Casimir bounds for spins 1/2 on an 11-site fragment of the simple cubic lattice

All 11 sites have spin s = 1/2. H = Σ J Sᵢ·Sⱼ over 15 bonds:
J = 1 on 1–3, 1–6, 2–3, 2–8, 3–4, 3–9, 4–10, 5–6, 5–8, 6–7, 6–9, 7–10, 8–9, 9–10, 9–11
Bound E₀, the lowest of its 2048 energies, by splitting H into solvable pieces.

Bounds are rounded outwards (lower ones down, upper ones up). Gaps, the slack and its shares come from the printed numbers.

If H is a sum of pieces, E₀ is at least the sum of their lowest eigenvalues. S(A) sums the spins on the sites A, so S(A)² = Σ s(s+1) + 2Σ Sᵢ·Sⱼ. Two such spins of sizes a and b, coupled to c (written a ⊗ b → c), have S(A)·S(B) = [c(c+1) − a(a+1) − b(b+1)]/2. Images are under the 4 symmetries generated by (2 4)(5 7)(8 10) and (2 5)(3 6)(4 7).

Minimizing each bond, E₀ ≥ −15×(1/2)×(1/2 + 1) = −11.25. That would need S₉·S(3,6,8,10,11) = −5×0.75 = −3.75, below its minimum −1.75.

A star is a site with some of its neighbours. A linear program shares the couplings among stars:
  S₃·S(1,2,4,9) ≥ −(1/2)×(2 + 1) = −1.5; likewise S₆·S(1,5,7,9)
  S₈·S(2,5,9) ≥ −(1/2)×(3/2 + 1) = −1.25; likewise S₁₀·S(4,7,9)
  S₉·S₁₁ ≥ −(1/2)×(1/2 + 1) = −0.75
So E₀ ≥ −2×1.5 − 2×1.25 − 0.75 = −6.25. Bicliques such as S(1,9)·S(3,6) gain nothing.

Any state's mean energy bounds E₀ from above. A collinear state with 3, 6, 8, 10, 11 down satisfies every bond and gives −15×0.25 = −3.75. In a coupled state Sᵢ acts as gᵢS(A) (projection theorem), with g = 1 at first. Joining A to B adds the energy K times the product S(A)·S(B), where K = Σ J gᵢgⱼ over the bonds between them:
  Align S(1,5) to 1: g = 1/2.
  Align S(3,8) to 1: g = 1/2.
  Align S(4,7,9) to 3/2: g = 1/3.
  Align S(6,11) to 1: g = 1/2.
  S(4,7,9) with S₁₀, 3/2 ⊗ 1/2 → 1: product (2 − 3.75 − 0.75)/2 = −1.25, K = 3×1×(1/3) = 1, energy −1.25; g scales by (3.75 − 1.25)/2 = 5/4 and −1/4.
  S(1,5) with S(4,7,9,10), 1 ⊗ 1 → 2: product (6 − 2 − 2)/2 = 1, K = 0, energy 0; g scales by 1/2 and 1/2.
  S(1,4,5,7,9,10) with S(6,11), 2 ⊗ 1 → 1: product (2 − 6 − 2)/2 = −3, K = 2×1×(1/4)×(1/2) + 3×1×(5/24)×(1/2) = 0.5625, energy −1.6875; g scales by (6 − 3)/2 = 3/2 and −1/2.
  S(1,4,5,6,7,9,10,11) with S₂, 1 ⊗ 1/2 → 3/2: product (3.75 − 2 − 0.75)/2 = 0.5, K = 0, energy 0; g scales by (2 + 0.5)/3.75 = 2/3 and 1/3.
  S(1,2,4,5,6,7,9,10,11) with S(3,8), 3/2 ⊗ 1 → 1/2: product (0.75 − 3.75 − 2)/2 = −2.5, K = 2×1×(1/4)×(1/2) + 2×1×(1/3)×(1/2) + 3×1×(5/24)×(1/2) = 43/48, energy −215/96.
So E₀ ≤ −1.25 − 1.6875 − 215/96 = −497/96, with S = 1/2.

method | certified E₀ | relative gap to −5.6300
15 bonds | ≥ −11.2500 | 99.8%
+ 61 stars | ≥ −6.2500 | 11%
+ 5 bicliques | ≥ −6.2500 | 11%
+ mixtures of S(A)², S(B)², S(A)·S(B) on pairs, ≤ 6 connected sites, stars or bicliques (0.1 s) | ≥ −6.2500 | 11%
SDP, ⟨O†O⟩ ≥ 0 for O linear in the spins (22 moments, <0.1 s) | ≥ −11.2501 | 99.8%
SDP, O quadratic (304 moments, 0.2 s) | ≥ −5.6735 | 0.77%
collinear | ≤ −3.7500 | 33%
coupled | ≤ −5.1770 | 8.0%
diagonalization (blocks ≤ 165, <0.1 s) | −5.6301 to −5.6300 | 0

Uncertified ⟨Sᵢ·Sⱼ⟩, averaged over images, in the ground state (coupled state in brackets): −0.391 (−0.344) on 1–3, −0.367 (−0.341) on 2–3, −0.442 (−0.391) on 2–8, −0.285 (−0.286) on 3–9, −0.283 (−0.339) on 8–9, −0.474 (−0.313) on 9–11. The last split's slack, −5.63 + 6.25 = 0.62, divides among its pieces by how far their means in that state (from unrounded correlations) exceed their minima:
piece | mean | minimum | share with images
S₉·S₁₁ | −0.474 | −0.75 | 45%
S₃·S(1,2,4,9) | −1.410 | −1.5 | 29%
S₈·S(2,5,9) | −1.168 | −1.25 | 26%

Diagonalization finds S = 1/2 for the ground state. It puts other total spins, led by 3/2, above −5.2075, so at least 0.4225 higher.